A ground-state bootstrap for a spin-½ chain with XIZ, YIY and YYX terms

Each site n ∈ ℤ has a spin ½, with Pauli matrices Xₙ, Yₙ, Zₙ, and

H = Σₙ [−XₙZₙ₊₂ − 0.5 (YₙYₙ₊₂ + YₙYₙ₊₁Xₙ₊₂)].

Without a trial state, bound ⟨YₙYₙ₊₁Xₙ₊₂⟩ and the energy per site, e, in every translation-invariant ground state.

Bounds are rounded outwards (lower ones down, upper ones up). Widths and percentages come from the printed bounds.

A ground state is stationary and no local operator A can lower its energy, so ⟨[H, A]⟩ = 0 and ⟨A†[H, A]⟩ ≥ 0. Here

[H, Xₙ] = 2i(−Xₙ₋₂Yₙ + 0.5Yₙ₋₂Zₙ + 0.5ZₙYₙ₊₂ + 0.5Yₙ₋₁ZₙXₙ₊₁ + 0.5ZₙYₙ₊₁Xₙ₊₂),
[H, Yₙ] = 2i(Xₙ₋₂Xₙ − ZₙZₙ₊₂ − 0.5Yₙ₋₂Yₙ₋₁Zₙ),
[H, Zₙ] = 2i(−0.5Yₙ₋₂Xₙ − 0.5XₙYₙ₊₂ + YₙZₙ₊₂ + 0.5Yₙ₋₂Yₙ₋₁Yₙ − 0.5Yₙ₋₁XₙXₙ₊₁ − 0.5XₙYₙ₊₁Xₙ₊₂).

A semidefinite program over locally translation-invariant density matrices on four spins gives only ⟨YₙYₙ₊₁Xₙ₊₂⟩ ≥ −0.708. Each line adds one equation, or the real part of one inequality, rescaled and with its strings translated to the origin. It was picked for its gain and brevity, from up to 12 violated ones tried at that step. Its value at the previous optimum and the program's new bound follow.
- A = Z₁: ⟨2X₁Z₃ + 2Y₁Y₃ + 3Y₁Y₂X₃⟩ ≥ 0 (was −2.12), and now ⟨YₙYₙ₊₁Xₙ₊₂⟩ ≥ −0.665.
- A = Y₁Z₂: ⟨X₁X₂ − Y₁Y₃ + Y₁Y₂X₃ + 2Z₁Z₂Z₃ + Y₁X₂Y₄ − 2Y₁Y₂Z₄ − 2X₁X₃Z₄ + Y₁X₂Y₃X₄ + Y₁Y₂Z₃Z₄⟩ = 0 (was −1.91), and now ⟨YₙYₙ₊₁Xₙ₊₂⟩ ≥ −0.618.
- A = Y₁ + 3iZ₂: ⟨3X₁X₂ + 22X₁Z₃ + 15Y₁Y₃ + 31Y₁Y₂X₃ − 6Z₁Z₂Z₃ + 3Y₁X₂Y₄ − 6Y₁Y₂Z₄ + 6X₁X₃Z₄ + 3Y₁X₂Y₃X₄ − 3Y₁Y₂Z₃Z₄⟩ ≥ 0 (was −2.09), and now ⟨YₙYₙ₊₁Xₙ₊₂⟩ ≥ −0.613.
- A = Y₁: ⟨2X₁X₃ − 2Z₁Z₃ − Y₁Y₂Z₃⟩ = 0 (was 0.38), and now ⟨YₙYₙ₊₁Xₙ₊₂⟩ ≥ −0.609.

Starting afresh from e ≤ 1.501:
- A = Y₁X₂ − 2iZ₁Z₂: ⟨22X₁Z₃ + 18Y₁Y₃ − 2Z₁X₃ − 4X₁X₂X₃ + 11Y₁Y₂X₃ + 2Z₁Y₂Y₃ − 4X₁Z₂Z₄ + 4X₁Y₃Y₄ + 2Y₁Z₃Y₄⟩ ≥ 0 (was −42.00), and now e ≤ 0.447.
- A = Y₁Y₂: ⟨4X₁Z₃ + Y₁Y₂X₃⟩ ≥ 0 (was −3.19), and now e ≤ 0.253.
- A = Y₁X₂ + iZ₁Z₂: ⟨10X₁Z₃ + 6Y₁Y₃ + Z₁X₃ + 2X₁X₂X₃ + 5Y₁Y₂X₃ − Z₁Y₂Y₃ + 2X₁Z₂Z₄ − 2X₁Y₃Y₄ − Y₁Z₃Y₄⟩ ≥ 0 (was −6.41), and now e ≤ 0.054.
The short conditions tried left ⟨YₙYₙ₊₁Xₙ₊₂⟩ ≤ 0.708 almost or wholly unchanged.

The state may be averaged over complex conjugation and over the Pauli strings that commute with H, which settles many equations. With the remaining ones that fit the window (for single strings A within it), and the inequalities of all A on k adjacent spins, the bounds are as follows. Widths are those of e, relative to the estimate |e| ≈ 0.94984 from the trial state below.

spins | k | equations | ⟨YₙYₙ₊₁Xₙ₊₂⟩ | e | width / |e| | time
3 | 1 | 1 | −0.924 to 1 | −1.708 to 0.101 | 190% | 0.07 s
4 | 2 | 5 | −0.581 to 0.708 | −1.532 to 0.001 | 161% | 0.2 s
5 | 3 | 22 | −0.147 to 0.553 | −1.0644 to −0.494 | 60% | 2 s
6 | 3 | 92 | −0.125 to 0.515 | −1.040 to −0.497 | 57% | 23 s

A matrix-product state of bond dimension 32 has ⟨YₙYₙ₊₁Xₙ₊₂⟩ = 0.2353 and proves e ≤ −0.94984. On five spins:

conditions | ⟨YₙYₙ₊₁Xₙ₊₂⟩
equations only | −0.575 to 0.575
equations, k = 1 | −0.497 to 0.575
equations, k = 2 | −0.481 to 0.575
equations, k = 3 | −0.147 to 0.553
e ≤ −0.94984 only | −0.087 to 0.491
equations, k = 3, e ≤ −0.94984 | −0.010 to 0.464

On five spins positivity alone gives e ≥ −1.0651, and commutators raise that to −1.0644, closing about 0.6% of its gap to −0.94984. Without a trial state, the best bounds are −0.125 ≤ ⟨YₙYₙ₊₁Xₙ₊₂⟩ ≤ 0.515 and −1.040 ≤ e ≤ −0.497. They come from the first table's row for six spins. The programs' certificates are not printed.